Which operators carry a lower bound: one C–N σ bond and one N–N σ bond of methylhydrazine with its N2–N3 bond stretched to 1.65 Å

Methylhydrazine (CH₆N₂, SMILES CNN, with its heavy atoms numbered from the left), with its N2–N3 bond stretched from 1.42 to 1.65 Å. Bond lengths in Å: C–N2 1.45. We keep 4 electrons in 4 localized RHF/cc-pVDZ orbitals, and freeze the other 22. Filled in the mean field: 1 = σ(N2–N3), 2 = σ(C–N2). Empty: 3 = σ*(N2–N3), 4 = σ*(C–N2).

Let a_p and b_p remove an up and a down electron from orbital p, and E_pq = a_p†a_q + b_p†b_q. Then H = Σ h_pq E_pq + ½ Σ (pq|rs) (E_pq E_rs − δ_qr E_ps) is defined by these rounded integrals, with h_pq = h_qp and (pq|rs) = (qp|rs) = (rs|pq). Any others are set to zero. That can drop small repulsion integrals, apart from their mean field, which we add to h. With that and the rounding, this H is only a model of the active space. Energies are in millihartree.
h11 = −2115, h22 = −2435, h33 = −1558, h44 = −1351, h12 = −138, h13 = −248, h14 = 29, h23 = −50, h24 = 243, h34 = 44
(11|11) = 641, (11|22) = 428, (11|33) = 619, (11|44) = 401, (22|22) = 764, (22|33) = 453, (22|44) = 671, (33|33) = 649, (33|44) = 429, (44|44) = 652
(12|12) = 22, (13|13) = 189, (14|14) = 16, (23|23) = 24, (24|24) = 166, (34|34) = 22
(11|12) = 34, (11|14) = 6, (11|23) = 31, (11|24) = −96, (11|34) = −7, (22|12) = 4, (22|13) = 135, (22|14) = −26, (22|23) = −2, (22|24) = −61, (22|34) = 4, (33|12) = 24, (33|13) = 9, (33|14) = 10, (33|23) = 22, (33|24) = −117, (33|34) = 2, (44|12) = −2, (44|13) = 125, (44|14) = −21, (44|23) = −6, (44|24) = −24, (44|34) = 9
(12|13) = 10, (12|14) = −11, (12|23) = 21, (12|24) = −17, (12|34) = −16, (13|14) = −8, (13|24) = −57, (13|34) = 14, (14|23) = −13, (14|24) = −11, (14|34) = 15, (23|24) = −7, (23|34) = −20, (24|34) = −10

E₀ is the lowest energy of this finite-basis H for N↑ = 2 up and N↓ = 2 down electrons. Write u_p = a_p†a_p and d_p = b_p†b_p for the occupations. ⟨H⟩ is linear in the moments, the expectation values of normal-ordered products, which make up the reduced density matrices (RDMs). As H is real, we can take the state to be real, so that a product and its adjoint have the same moment. We also average every state over exchanging up and down, so that ⟨d1⟩ = ⟨u1⟩ and so on. Minimizing ⟨H⟩ over all values of the moments that meet a chosen set of necessary conditions is a semidefinite program, and gives a lower bound (the variational 2-RDM method, or bootstrap).

The N-representability conditions that we impose are:
- Sum rules: ⟨(N↑ − 2)X⟩ = ⟨(N↓ − 2)X⟩ = 0, where X is 1, a_p†a_q or b_p†b_q.
- Box bounds: a product of occupations has a moment between 0 and 1, and any other moment is within ±0.5.
- ⟨A†A⟩ ≥ 0 for each single operator A that is a product of one or two creators or annihilators.
- The square O†O has ⟨O†O⟩ ≥ 0 for every real combination O of the operators in a chosen basis, so that their moment matrix ⟨A†B⟩ is positive semidefinite. It has a block for each way of changing N↑ and N↓, up to exchanging them: a†a (with b†b and 1), a†b, aa, ba, a†a†, a†b†, a and a†. Complete blocks give the P (pair), Q (hole pair) and G (particle–hole) conditions.

This H is small enough to diagonalize, so we do that first. To make a trial state, we take the main kets of the exact lowest state, and optimize and round their amplitudes. This trial state, which we don't normalize, gives an upper bound. In its kets, pq creates the singlet pair a_p†b_q† + a_q†b_p†, and pp creates a_p†b_p†.
ψ = 200|11 22⟩ − 30|22 33⟩ − 17|11 44⟩ + 3|13 24⟩ + 3|33 44⟩ − 2|11 33⟩ − 2|12 34⟩ − 2|12 44⟩ + 2|22 34⟩
Its energy is U ≈ −6074.097, and its correlation energy, counted from its first ket, is 47. The orbitals hold 1.95, 1.98, 0.05 and 0.02 electrons. By the gap we mean U minus the lower bound, and by a gain or loss a rise or fall of the lower bound. We also use E₀ to judge our progress and decide when to stop.

We start with all 101 operators in the basis. The bound is then −6075.686, and the gap is 1.589. Adding the T1 and T2 conditions as well, ⟨O†O + OO†⟩ ≥ 0 for every cubic O, would leave 0.473. The question is which of our operators the bound needs, if we let the gap grow to a limit of about 12. Choices are made before rounding, and ties or very near ties are broken arbitrarily. Gains, losses and computed bounds follow from the rounded gaps, so a very small gain or loss shows as zero. Moments, matrix entries, weights and other diagnostics are each rounded from unrounded values, so they can disagree in the last digits, or show as zero when small. Numbers are computed in floating point unless they are called proved. Proved bounds are rounded outwards, and the windows between them come from the printed numbers, as do percentages. By the minimizer we mean the optimal moments, taken near their analytic centre if they aren't unique.

Leaving aside the smallest blocks:
block | operators | gap without it | gap with no other block
a†a | 33 | 48.4 | 8.46
a†b | 16 | 3.95 | 355
aa | 6 | 1.589 | 2908
ba | 16 | 2.582 | 537
a†a† | 6 | 1.589 | 2908
a†b† | 16 | 2.784 | 468

The dual solution is a certificate: it writes ⟨H⟩ as the bound plus nonnegative terms, such as weighted squares. A term's slack is its value in ψ, so the slacks add up to the gap and show where the bound, or ψ, falls short. In a tight certificate, an operator's square can therefore have a large weight only if the operator nearly annihilates ψ. A certificate's split into squares isn't unique, so squares that we quote in different places can come from different splits.

These are some of the certificate's main squares:
weight | operator | slack
613 | b2†b4 + 0.59 a2†a4 − 0.13 b1†b3 − 0.15 + … | 0.11
487 | u3 + 0.94 u1 + 0.55 d1 − 1.49 + … | 0.51
388 | a2†a4 − 0.2 d3 − 0.17 d1 + 0.17 + … | 0.05
380 | a1†a3 + 0.7 b1†b3 − 0.25 d3 + 0.26 + … | 0.14
333 | d3 + 0.87 d1 + 0.24 b1†b3 − 1.01 + … | 0.25
230 | a1†b3 − 0.29 a2†b2 − 0.24 a4†b4 + 0.16 a3†b3 + … | 0.05
149 | b1†b3 − 0.17 b1†b4 + 0.15 a3†a1 − 0.08 u1 + … | 0.03
Since b2†b4 puts an electron into the nearly full σ(C–N2), it nearly annihilates ψ, and its square averages to only 0.0081 there.
To see why u1 and the constant go together, note that u1|11 22⟩ = |11 22⟩. So this ket of ψ is annihilated by u1 − 1. Its square averages to 0.023 in ψ, against 1.0 for u1 alone.
Since a2†a4 puts an electron into the nearly full σ(C–N2), it nearly annihilates ψ, and its square averages to only 0.0081 there.

We first remove the whole of blocks a†a†, a and a†, which leaves a gap of 1.589. We then try removing each operator in turn, and drop u2, d2, a1†b2, a3†b2, a3†b4, a4†b3, a2a1, a4a3, b3a1, b4a1, b3a2, b4a2, b2a3, b1a4, a1†b2†, a1†b4†, a2†b3†, a2†b4† and a3†b2†, which add little. That leaves a gap of 1.643. From here we remove one operator at a time. Removing an operator is like adding an infinite ε to its diagonal entry in the moment matrix. As ε grows, the bound falls at the rate Z, the operator's diagonal entry in the certificate's Gram matrix. But Z shrinks as other operators take over, at first over the range r = −Z/(dZ/dε). So Zr is a rough guide to the loss. It is usually too low, and far too low if the others can't take over fully. One extra solve gives Z and r for every operator, from the interior-point solver's Hessian on the central path at a barrier weight of gap/200. The first time, we try every removal by solving again. After that we try the four with the least Zr, five at random, and those that lost least when last tried. We take the one that loses least, and the tables show it with a random sample of the others that we tried.

Next we remove these, with the gap after each: a3†b4† → 1.652; a4†b3† → 1.663; a1†b4 → 1.673; u4 → 1.684; b4a3 → 1.693; a2†b1† → 1.704; b4†b1 → 1.717; b3a4 → 1.732; b2a1 → 1.742; b1a2 → 1.753; b2†b3 → 1.779.

With 57 operators left, the gap is 1.779. We try 13 removals, and show 9.
operator | Z | r | Zr | loss
a1†a4 | 31 | 0.00083 | 0.026 | 0.062
a3†a1 | 10 | 0.0048 | 0.048 | 0.749
a3†a2 | 0.060 | 0.54 | 0.032 | 0.035
b3†b2 | 0.10 | 0.38 | 0.038 | 0.051
a4a1 | 8.6 | 0.0035 | 0.030 | 0.026
a3a2 | 3.7 | 0.011 | 0.041 | 0.037
b2a2 | 0.69 | 0.21 | 0.14 | 0.508
a1†b1† | 56 | 0.00089 | 0.050 | 1.202
a1†b3† | 36 | 0.00057 | 0.021 | 0.047
We remove a4a1, which takes a pair from σ(N2–N3) and σ*(C–N2).
The new minimizer has ⟨u3a1†a2⟩ = 0.00079 (−0.0001 in ψ; coefficient 96 in ⟨H⟩, counting every term with this moment), ⟨u1a3†a4⟩ = −0.00018 (0.00010 in ψ; coefficient 4 in ⟨H⟩), ⟨u1u3⟩ = 0.00026, ⟨u1u4⟩ = 0.0073, ⟨u2u3⟩ = 0.023, ⟨u2u4⟩ = 0.00013, ⟨u4a1†a2⟩ = 0.00045, ⟨u2a3†a4⟩ = −0.00077, ⟨a1†a4†a3a2⟩ = 0.0066 and ⟨a1†a3†a4a2⟩ = 0.000125. For O = a4a2 − 0.6 a3a1 − 0.2 a4a1 + 0.1 a3a2,
⟨O†O⟩ = ⟨u2u4⟩ + 0.36⟨u1u3⟩ + 0.04⟨u1u4⟩ + 0.01⟨u2u3⟩ − 1.2⟨a1†a3†a4a2⟩ − 0.4⟨u4a1†a2⟩ + 0.2⟨u2a3†a4⟩ + 0.24⟨u1a3†a4⟩ − 0.12⟨u3a1†a2⟩ − 0.04⟨a1†a4†a3a2⟩ = 0.000746 (diagonal) − 0.000886 (cross terms) = −0.000140, against 0.00011 in ψ.

Next we remove a3a2, which leaves a gap of 1.823.

With 55 operators left, the gap is 1.823. We try 10 removals, and show 9.
operator | Z | r | Zr | loss
a2†a3 | 74 | 0.0014 | 0.10 | 12.34
a3†a1 | 10 | 0.0049 | 0.049 | 0.753
b3†b2 | 0.075 | 0.35 | 0.026 | 0.041
b4†b3 | 20 | 0.013 | 0.26 | 0.607
a1†b1 | 40 | 0.00061 | 0.024 | 0.322
a4†b4 | 135 | 0.00082 | 0.11 | 0.253
a4a2 | 183 | 0.00048 | 0.088 | 0.179
b4a4 | 55 | 0.0015 | 0.083 | 1.074
a1†b3† | 36 | 0.00059 | 0.021 | 0.058
We remove b3†b2, which moves an electron from σ(C–N2) to σ*(N2–N3).

With 54 operators left, the gap is 1.864. We try 12 removals, and show 5.
operator | Z | r | Zr | loss
a3†a2 | 0.15 | 0.93 | 0.14 | 0.254
d4 | 3.2 | 0.0087 | 0.028 | 0.117
a4†b1 | 0.10 | 0.52 | 0.052 | 0.060
b2a4 | 43 | 0.00079 | 0.034 | 0.115
a1†b3† | 37 | 0.00069 | 0.026 | 0.072
We remove a4†b1, which moves an electron from σ(N2–N3) to σ*(C–N2) and flips its spin.
The new minimizer has ⟨u2d3⟩ = 0.0238 (0.0222 in ψ). For A = a2†b3, B = a1†b3 and C = a4†b1,
⟨A†A⟩ = ⟨u3⟩ − ⟨u2d3⟩ = 0.00047
⟨A†B⟩ = −⟨d3a1†a2⟩ = −0.0010, ⟨B†B⟩ = ⟨u3⟩ − ⟨u1d3⟩ = 0.023
⟨A†C⟩ = −⟨a1†b2†b4a3⟩ = −0.0278, ⟨B†C⟩ = −⟨a1†b1†b4a3⟩ = −0.010, ⟨C†C⟩ = ⟨u1⟩ − ⟨u1d4⟩ = 0.97
So O = A + 0.1B + 0.03C has ⟨O†O⟩ = −0.00036, against 0.00053 in ψ.

With 53 operators left, the gap is 1.924. We try 10 removals, and show 6.
operator | Z | r | Zr | loss
a1†a4 | 40 | 0.00065 | 0.026 | 0.113
u3 | 491 | 0.00021 | 0.10 | 0.561
b4†b3 | 22 | 0.013 | 0.29 | 0.661
a2†b3 | 8.7 | 0.0037 | 0.032 | 0.110
a1†b3† | 32 | 0.00083 | 0.027 | 0.074
a4†b1† | 2.1 | 0.027 | 0.057 | 0.082
We remove a1†b3†, which puts a pair into σ(N2–N3) and σ*(N2–N3).
The new minimizer has ⟨u3⟩ = 0.0242 (0.0231 in ψ). For A = a3†b1†, B = a1†b3† and C = a4†b2†,
⟨A†A⟩ = 1 − ⟨u1⟩ − ⟨u3⟩ + ⟨u1d3⟩ = 0.00076
⟨A†B⟩ = ⟨a1†b3†b1a3⟩ = 0.00080, ⟨B†B⟩ = 1 − ⟨u1⟩ − ⟨u3⟩ + ⟨u1d3⟩ = 0.00076
⟨A†C⟩ = ⟨a1†b3†b4a2⟩ = 0.00074, ⟨B†C⟩ = ⟨a1†b3†b2a4⟩ = 0.00019, ⟨C†C⟩ = 1 − ⟨u2⟩ − ⟨u4⟩ + ⟨u2d4⟩ = 0.0011
So O = A − 0.8B − 0.5C has ⟨O†O⟩ = −0.00035, against 0.00061 in ψ.

With 52 operators left, the gap is 1.998. We try 11 removals, and show 6.
operator | Z | r | Zr | loss
a1†a2 | 17 | 0.013 | 0.22 | 0.449
a1†a4 | 71 | 0.00072 | 0.051 | 0.114
b1†b2 | 16 | 0.013 | 0.21 | 0.434
d3 | 389 | 0.00019 | 0.074 | 0.523
a1†b1 | 45 | 0.00070 | 0.032 | 0.362
a4†b1† | 2.0 | 0.022 | 0.044 | 0.066
We remove a4†b1†, which puts a pair into σ(N2–N3) and σ*(C–N2).
The new minimizer has ⟨u3⟩ = 0.0243 (0.0231 in ψ) and ⟨a1†b3†b4a2⟩ = 0.0009 (0.0002 in ψ; coefficient −64 in ⟨H⟩). For A = a3†b1†, B = a4†b2† and C = a4†b1†,
⟨A†A⟩ = 1 − ⟨u1⟩ − ⟨u3⟩ + ⟨u1d3⟩ = 0.00077
⟨A†B⟩ = ⟨a1†b3†b4a2⟩ = 0.00092, ⟨B†B⟩ = 1 − ⟨u2⟩ − ⟨u4⟩ + ⟨u2d4⟩ = 0.0011
⟨A†C⟩ = −⟨a3†a4⟩ + ⟨d1a3†a4⟩ = 0.0029, ⟨B†C⟩ = −⟨a1†a2⟩ + ⟨d4a1†a2⟩ = −0.0011, ⟨C†C⟩ = 1 − ⟨u1⟩ − ⟨u4⟩ + ⟨u1d4⟩ = 0.023
So O = A − 0.7B − 0.2C has ⟨O†O⟩ = −0.00053, against 0.0015 in ψ.

With 51 operators left, the gap is 2.064. We try 11 removals, and show 7.
operator | Z | r | Zr | loss
a1†a4 | 71 | 0.00071 | 0.050 | 0.107
d1 | 437 | 0.00024 | 0.10 | 1.06
b3†b4 | 28 | 0.0029 | 0.081 | 0.176
a2†b1 | 2.9 | 0.0073 | 0.021 | 0.047
a4†b2 | 2.1 | 0.078 | 0.16 | 1.09
a3a1 | 65 | 0.00076 | 0.049 | 0.080
b1a3 | 65 | 0.00058 | 0.038 | 0.068
We remove a2†b1, which moves an electron from σ(N2–N3) to σ(C–N2) and flips its spin.
The new minimizer has ⟨d2a1†a2⟩ = −0.0019 (−0.0003 in ψ; coefficient 16 in ⟨H⟩) and ⟨a1†a2⟩ = 0.0014 (0.0005 in ψ; coefficient −552 in ⟨H⟩). For A = a2†b2, B = a4†b4 and C = a2†b1,
⟨A†A⟩ = ⟨u2⟩ − ⟨u2d2⟩ = 0.0010
⟨A†B⟩ = −⟨a2†b4†b2a4⟩ = −0.0009, ⟨B†B⟩ = ⟨u4⟩ − ⟨u4d4⟩ = 0.0008
⟨A†C⟩ = ⟨a1†a2⟩ − ⟨d2a1†a2⟩ = 0.0034, ⟨B†C⟩ = −⟨a1†b4†b2a4⟩ = 0.0000, ⟨C†C⟩ = ⟨u1⟩ − ⟨u1d2⟩ = 0.0080
So O = A + 0.6B − 0.4C has ⟨O†O⟩ = −0.0012, against 0.0011 in ψ.

Next we remove a4†b2†, which leaves a gap of 2.143.

With 49 operators left, the gap is 2.143. We try 11 removals, and show 6.
operator | Z | r | Zr | loss
a1†b1 | 43 | 0.00084 | 0.036 | 0.321
a2†b3 | 8.0 | 0.0029 | 0.023 | 0.055
a3a1 | 65 | 0.00073 | 0.047 | 0.067
a4a2 | 134 | 0.00043 | 0.058 | 0.067
b4a4 | 50 | 0.0010 | 0.050 | 0.95
a4†b4† | 1.5 | 0.13 | 0.20 | 0.526
We remove a2†b3, which moves an electron from σ*(N2–N3) to σ(C–N2) and flips its spin. That makes d1 matter more: its loss rises from 1.02 to 66.6.
The new minimizer has ⟨d2a3†a4⟩ = 0.0018 (−0.0014 in ψ; coefficient 16 in ⟨H⟩) and ⟨u2d3⟩ = 0.0242 (0.0222 in ψ). For A = a2†b3, B = a2†b4 and C = a4†b2,
⟨A†A⟩ = ⟨u3⟩ − ⟨u2d3⟩ = 0.0002
⟨A†B⟩ = ⟨a3†a4⟩ − ⟨d2a3†a4⟩ = −0.0028, ⟨B†B⟩ = ⟨u4⟩ − ⟨u2d4⟩ = 0.0079
⟨A†C⟩ = −⟨a2†b2†b4a3⟩ = −0.007, ⟨B†C⟩ = −⟨a2†b2†b4a4⟩ = 0.086, ⟨C†C⟩ = ⟨u2⟩ − ⟨u2d4⟩ = 0.99
So O = A + 0.9B − 0.07C has ⟨O†O⟩ = −0.0034, against 0.0015 in ψ.

With 48 operators left, the gap is 2.198. We try 14 removals, and show 8.
operator | Z | r | Zr | loss
a3†a2 | 0.15 | 0.81 | 0.12 | 0.236
a3†a4 | 26 | 0.0030 | 0.078 | 0.168
b1†b3 | 433 | 0.00021 | 0.091 | 0.80
a1†b1 | 41 | 0.00079 | 0.032 | 0.300
a4†b4 | 93 | 0.00077 | 0.072 | 0.208
a3a1 | 69 | 0.00080 | 0.055 | 0.115
a4a2 | 142 | 0.00047 | 0.067 | 0.115
b2a4 | 142 | 0.0022 | 0.31 | 0.98
We remove a3a1, which takes a pair from σ(N2–N3) and σ*(N2–N3).
The new minimizer has ⟨a1†a3†a4a2⟩ = 0.0020 (0.0001 in ψ; coefficient −12 in ⟨H⟩), ⟨u1u3⟩ = 0.0004 and ⟨u2u4⟩ = 0. For O = a4a2 − 0.9 a3a1,
⟨O†O⟩ = ⟨u2u4⟩ + 0.81⟨u1u3⟩ − 1.8⟨a1†a3†a4a2⟩ = 0.0000 + 0.0003 − 0.0036 = −0.0033, against 0.00027 in ψ.

Next we remove these, with the gap after each: a4a2 → 2.313; a3†b1† → 2.457; a3†a2 → 2.633.

With 44 operators left, the gap is 2.633. We try 10 removals, and show 6.
operator | Z | r | Zr | loss
a1†a3 | 335 | 0.00015 | 0.050 | 1.16
a3†a4 | 50 | 0.0023 | 0.12 | 0.268
b3†b1 | 11 | 0.0049 | 0.054 | 1.11
b3†b4 | 38 | 0.0019 | 0.072 | 0.238
a1†b3 | 154 | 0.00043 | 0.066 | 1.04
a4†b4 | 73 | 0.00080 | 0.058 | 0.236
We remove a4†b4, which flips the spin in σ*(C–N2).
The new minimizer has ⟨a3†b4†b3a4⟩ = 0.006 (0.001 in ψ; coefficient 44 in ⟨H⟩). For A = a4†b4 and B = a3†b3,
⟨A†A⟩ = ⟨u4⟩ − ⟨u4d4⟩ = 0.000
⟨A†B⟩ = −⟨a3†b4†b3a4⟩ = −0.0059, ⟨B†B⟩ = ⟨u3⟩ − ⟨u3d3⟩ = 0.001
So O = A + 0.9B has ⟨O†O⟩ = −0.010, against 0.0008 in ψ.

Next we remove b3†b4, which leaves a gap of 2.958.

With 42 operators left, the gap is 2.958. We try 19 removals, and show 8.
operator | Z | r | Zr | loss
a4†a1 | 0.31 | 0.88 | 0.27 | 0.41
d1 | 319 | 0.0010 | 0.32 | 66.9
b2†b1 | 67 | 0.0046 | 0.31 | 0.57
b4†b2 | 7.0 | 0.020 | 0.14 | 14.40
a4†b2 | 1.6 | 0.12 | 0.19 | 1.89
b2a2 | 0.79 | 0.20 | 0.16 | 0.55
b4a4 | 53 | 0.0013 | 0.069 | 0.96
a1†b1† | 73 | 0.00087 | 0.064 | 1.30
We remove a4†a1, which moves an electron from σ(N2–N3) to σ*(C–N2).

Next we remove these, with the gap after each: a4†a2 → 3.90; b2a2 → 4.56.

With 39 operators left, the gap is 4.56. We try 12 removals, and show 5.
operator | Z | r | Zr | loss
b1†b3 | 343 | 0.00051 | 0.17 | 2.38
b1†b4 | 53 | 0.0018 | 0.10 | 72.1
a1†b1 | 72 | 0.0029 | 0.21 | 0.74
b4a4 | 13 | 0.015 | 0.20 | 0.56
a4†b4† | 2.2 | 0.32 | 0.70 | 1.89
We remove b4a4, which takes a pair from σ*(C–N2).
The new minimizer has ⟨a3†b3†b4a4⟩ = −0.008 (0.001 in ψ; coefficient 44 in ⟨H⟩), ⟨a1†b1†b4a4⟩ = −0.032 (0.000 in ψ; coefficient 32 in ⟨H⟩), ⟨u1d1⟩ = 0.97, ⟨u3d3⟩ = 0.024, ⟨u4d4⟩ = 0.010 and ⟨a1†b1†b3a3⟩ = −0.152. For O = b3a3 + 0.7 b4a4 + 0.2 b1a1,
⟨O†O⟩ = ⟨u3d3⟩ + 0.49⟨u4d4⟩ + 0.04⟨u1d1⟩ + 1.4⟨a3†b3†b4a4⟩ + 0.4⟨a1†b1†b3a3⟩ + 0.28⟨a1†b1†b4a4⟩ = 0.0240 + 0.0049 + 0.0388 − 0.0112 − 0.0608 − 0.0090 = −0.0133, against 0.0073 in ψ.

With 38 operators left, the gap is 5.12. We try 12 removals, and show 8.
operator | Z | r | Zr | loss
a1†a3 | 384 | 0.00058 | 0.22 | 4.02
d1 | 296 | 0.00076 | 0.22 | 66.8
b1†b4 | 61 | 0.0012 | 0.073 | 72.2
a1†b1 | 104 | 0.0018 | 0.19 | 0.62
b1a1 | 1.6 | 0.055 | 0.088 | 0.25
b3a3 | 64 | 0.0016 | 0.10 | 40.0
a1†b1† | 177 | 0.0036 | 0.64 | 16.89
a4†b4† | 2.6 | 0.37 | 1.0 | 16.85
We remove b1a1, which takes a pair from σ(N2–N3).
The new minimizer has ⟨a2†b4†b3a3⟩ = 0.0058 (0.000 in ψ; coefficient −80 in ⟨H⟩), ⟨u1d1⟩ = 0.97, ⟨u2d4⟩ = 0.002, ⟨u3d3⟩ = 0.0241, ⟨a1†b1†b4a2⟩ = −0.001 and ⟨a1†b1†b3a3⟩ = −0.153. For O = b3a3 − 0.9 b2a4 + 0.2 b1a1,
⟨O†O⟩ = ⟨u3d3⟩ + 0.81⟨u2d4⟩ + 0.04⟨u1d1⟩ − 1.8⟨a2†b4†b3a3⟩ + 0.4⟨a1†b1†b3a3⟩ − 0.36⟨a1†b1†b4a2⟩ = 0.0241 + 0.0016 + 0.0388 − 0.0104 − 0.0612 + 0.0004 = −0.0067, against 0.0034 in ψ.

Next we remove b1a3, which leaves a gap of 5.89.

With 36 operators left, the gap is 5.89. We try 15 removals, and show 8.
operator | Z | r | Zr | loss
1 | 1219 | 0.0092 | 11 | 17.01
a1†a2 | 16 | 0.014 | 0.22 | 0.29
a2†a4 | 1124 | 0.014 | 16 | 178.8
b1†b4 | 63 | 0.0012 | 0.076 | 72.1
a1†b1 | 85 | 0.0012 | 0.10 | 0.32
a2†b2 | 81 | 0.0023 | 0.19 | 24.1
a3†b3 | 37 | 0.0026 | 0.10 | 24.1
b2a4 | 141 | 0.0057 | 0.80 | 39.7
We remove a1†a2, which moves an electron from σ(C–N2) to σ(N2–N3).

With 35 operators left, the gap is 6.18. We try 13 removals, and show 7.
operator | Z | r | Zr | loss
1 | 1296 | 0.011 | 14 | 18.41
a2†a1 | 151 | 0.010 | 1.5 | 14.21
a3†a1 | 12 | 0.042 | 0.50 | 10.74
b2†b1 | 114 | 0.010 | 1.1 | 2.43
a1†b1 | 55 | 0.0014 | 0.077 | 0.20
a2†b2 | 62 | 0.0022 | 0.14 | 24.0
a3†b3 | 36 | 0.0028 | 0.10 | 24.1
We remove a1†b1, which flips the spin in σ(N2–N3).
The new minimizer has ⟨a1†b2†b1a4⟩ = 0.0026 (0.0000 in ψ; coefficient −44 in ⟨H⟩) and ⟨a2†b2†b4a4⟩ = −0.092 (−0.085 in ψ; coefficient 332 in ⟨H⟩). For A = a1†b1, B = a2†b4 and C = a4†b2,
⟨A†A⟩ = ⟨u1⟩ − ⟨u1d1⟩ = 0.0003
⟨A†B⟩ = −⟨a1†b2†b1a4⟩ = −0.0026, ⟨B†B⟩ = ⟨u4⟩ − ⟨u2d4⟩ = 0.0096
⟨A†C⟩ = −⟨a1†b2†b1a4⟩ = −0.003, ⟨B†C⟩ = −⟨a2†b2†b4a4⟩ = 0.092, ⟨C†C⟩ = ⟨u2⟩ − ⟨u2d4⟩ = 0.99
So O = A + 0.9B − 0.1C has ⟨O†O⟩ = −0.0027, against 0.0017 in ψ.

With 34 operators left, the gap is 6.38. We try 12 removals, and show 8.
operator | Z | r | Zr | loss
u1 | 436 | 0.0013 | 0.57 | 1.83
a1†a3 | 391 | 0.00078 | 0.30 | 183.2
d1 | 491 | 0.0018 | 0.88 | 67.8
b3†b1 | 14 | 0.051 | 0.71 | 15.75
d4 | 18 | 0.013 | 0.23 | 60.0
a1†b3 | 97 | 0.0024 | 0.23 | 2.31
a2†b2 | 51 | 0.0022 | 0.11 | 24.0
a3†b3 | 31 | 0.0030 | 0.093 | 24.0
We remove u1, which counts the up electrons in σ(N2–N3). That makes d1 matter more: its loss rises from 67.8 to 493.

Next we remove a4†b2, which leaves a gap of 10.21.

Every removal that we try now would take the gap past our limit, so we stop. A check of all the removals shows that the cheapest, of a1†b3, would raise it to 13.39. We end with these 32 operators, for which the bound is −6084.31 and the gap is 10.21:
Block a†a: all but u1, a1†a2, u2, a3†a2, a4†a1, a4†a2, u4, d2, b2†b3, b3†b2, b3†b4 and b4†b1
Block a†b: a1†b3, a2†b2, a2†b4, a3†b1, a3†b3
Block ba: b3a3, b2a4
Block a†b†: a1†b1†, a2†b2†, a3†b3†, a4†b4†

Losses don't add. Two operators that can stand in for each other lose more together than the sum, and two that need each other lose less. We try a random 40 of the 364 pairs that share an orbital or a block. These are the three that lose most relative to the sum, the two that lose least, and two more at random:
A | B | without A | without B | without both
a1†a4 | b1†b3 | 128.6 | 183.0 | 310
a1†a4 | d4 | 128.6 | 60.0 | 178.7
u3 | b3†b1 | 8.05 | 16.66 | 26.2
b1†b2 | b4†b2 | 67.1 | 52.9 | 153.3
b1†b4 | b2†b1 | 72.2 | 27.7 | 121.9
b4†b3 | a3†b3 | 41.3 | 24.0 | 105.2
a2†b2† | a3†b3† | 23.9 | 29.1 | 34.0

The sum-of-squares certificate for the conditions that we chose, rounded to rational numbers and verified in exact arithmetic, proves E₀ ≥ −6084.31. These are some of its main squares:
weight | operator | slack
1176 | a2†a4 − 0.19 a1†a3 + 0.14 b2†b4 − 0.13 a1†a4 + … | 1.7
1158 | d1 + 0.6 d3 + 0.41 u3 − 1 + … | 1.1
438 | a1†b1† + 0.16 a3†b3† + 0.16 a2†b2† + 0.04 a4†b4† | 0.3
266 | a2†b2† + 0.1 a4†b4† + 0.05 a3†b3† | 0.5
167 | a1†b3 − 0.73 a2†b4 − 0.21 a3†b1 + 0.19 a2†b2 + … | 1.3
158 | b1†b3 + 0.61 a1†a3 + 0.31 a3†a4 + 0.3 a2†a1 + … | 0.7
Note that d1|11 22⟩ = |11 22⟩. So this ket of ψ is annihilated by d1 − 1. Its square averages to 0.023 in ψ, against 1.0 for d1 alone.

With the trial state, we have proved −6084.31 ≤ E₀ ≤ −6074.09, a window of 10.22, or 22% of ψ's correlation energy. Our earlier diagonalization gave E₀ ≈ −6074.57, so the lower bound is off by 9.74 and the upper by 0.48.